A particle in a convex octagon

The vertices are A(2, 0), B(6, 0), C(9, 4), D(9, 5), E(7, 8), F(1, 6), G(0, 4) and H(0, 3). Bound the lowest eigenvalue λ of the continuum −∇² with hard walls.

Bounds are rounded outwards (lower ones down, upper ones up), and mean energies are rounded up. Gaps and errors come from the printed bounds.

Each side has a linear function d that vanishes on it, and a point's distance from it is d/|∇d|.

side | function | length | value at (5, 4) | length/distance
AB | d₁ = y | 4 | 4 | 1
BC | d₂ = 3y + 24 − 4x | 5 | 16 | 25/16
CD | d₃ = 9 − x | 1 | 4 | 1/4
DE | d₄ = 37 − 3x − 2y | √13 | 14 | 13/14
EF | d₅ = x + 17 − 3y | 2√10 | 10 | 2
FG | d₆ = 2x + 4 − y | √5 | 10 | 1/2
GH | d₇ = x | 1 | 5 | 1/5
HA | d₈ = 3x + 2y − 6 | √13 | 17 | 13/17

The area is S = 51, the perimeter P = 26.772, and the last column adds up to Q = 7.2058. As 9d₁ + d₂ + 4d₅ = 92, the inradius is R ≤ 92/(9 + 5 + 4√10) ≤ 3.453. With j = 2.4048255… the first zero of J₀, the classical inequalities for convex regions give:

name | inequality | bound
Hersch | λ ≥ (π/2R)² | 0.2069
Makai | λ ≥ (πP/4S)² | 0.1699
Faber–Krahn | λ ≥ πj²/S | 0.3562
Pólya–Szegő | λ ≤ j²Q/2S | 0.4086
Pólya | λ ≤ (πP/2S)² | 0.6800

Next, |∇ψ|² = (4/55)(∂xψ − 3∂yψ)² + (3/35)(2∂xψ − ∂yψ)² + (5/77)(3∂xψ + 2∂yψ)². The longest chords in these directions are (23/10)×(1, −3) (between B and (37/10, 69/10)), (38/11)×(2, −1) (between F and (87/11, 28/11)) and (31/13)×(3, 2) (between H and (93/13, 101/13)). On a chord t×v, the squared derivative along v costs at least π²/t², so λ ≥ π²(80/5819 + 363/50540 + 845/73997) ≥ 0.3192.

Barta's bound is the infimum of −∇²φ/φ for a positive φ. With φ = d₁^0.6 d₂^0.6 d₃^0.3 d₄^0.6 d₅^0.8 d₆^0.3 d₇^0.3 d₈^0.6 that ratio is

0.24/d₁² + 6/d₂² + 0.21/d₃² + 3.12/d₄² + 1.6/d₅² + 1.05/d₆² + 0.21/d₇² + 3.12/d₈² − 2.16/(d₁d₂) + 1.44/(d₁d₄) + 2.88/(d₁d₅) + 0.36/(d₁d₆) − 1.44/(d₁d₈) − 1.44/(d₂d₃) − 4.32/(d₂d₄) + 12.48/(d₂d₅) + 3.96/(d₂d₆) + 1.44/(d₂d₇) + 4.32/(d₂d₈) − 1.08/(d₃d₄) + 0.48/(d₃d₅) + 0.36/(d₃d₆) + 0.18/(d₃d₇) + 1.08/(d₃d₈) − 2.88/(d₄d₅) + 1.44/(d₄d₆) + 1.08/(d₄d₇) + 9.36/(d₄d₈) − 2.4/(d₅d₆) − 0.48/(d₅d₇) + 2.88/(d₅d₈) − 0.36/(d₆d₇) − 1.44/(d₆d₈) − 1.08/(d₇d₈).

Exact Bernstein coefficients on 9 triangles show it to be at least 0.279. At (4.3, 3.4), where d = (3.4, 17, 4.7, 17.3, 11.1, 9.2, 4.3, 13.7), it is 0.2803. This bound is below Faber–Krahn's.

Crouzeix–Raviart elements prove λ₂ ≥ 0.822, so Temple's bound is mean − variance/(0.822 − mean). The trial states are d₁d₂d₃d₄d₅d₆d₇d₈ times a polynomial. The mean energy and variance below belong to the polynomial that is best for Temple, and Rayleigh's upper bound has its own.

degree | terms | mean | variance | Temple | Rayleigh | gap/Rayleigh | time
0 | 1 | 0.4218 | 0.07385 | 0.2372 | 0.4218 | 44% | 8 ms
1 | 3 | 0.4206 | 0.07355 | 0.2373 | 0.4158 | 43% | 9 ms
2 | 6 | 0.4017 | 0.05746 | 0.2649 | 0.3902 | 32% | 10 ms
4 | 15 | 0.4004 | 0.0423 | 0.3000 | 0.3826 | 22% | 20 ms
6 | 28 | 0.3965 | 0.0344 | 0.3156 | 0.3802 | 17% | 30 ms
8 | 45 | 0.39361 | 0.0288 | 0.3263 | 0.37920 | 14% | 50 ms

Lehmann–Goerisch with 1251 quintic finite-element functions gives 0.3784551 ≤ λ ≤ 0.3784556. Measured from the latter, Temple's error at degree 8 is about 70 times Rayleigh's. At G, with 153.4°, ψ grows as r^1.17, but these polynomials as r².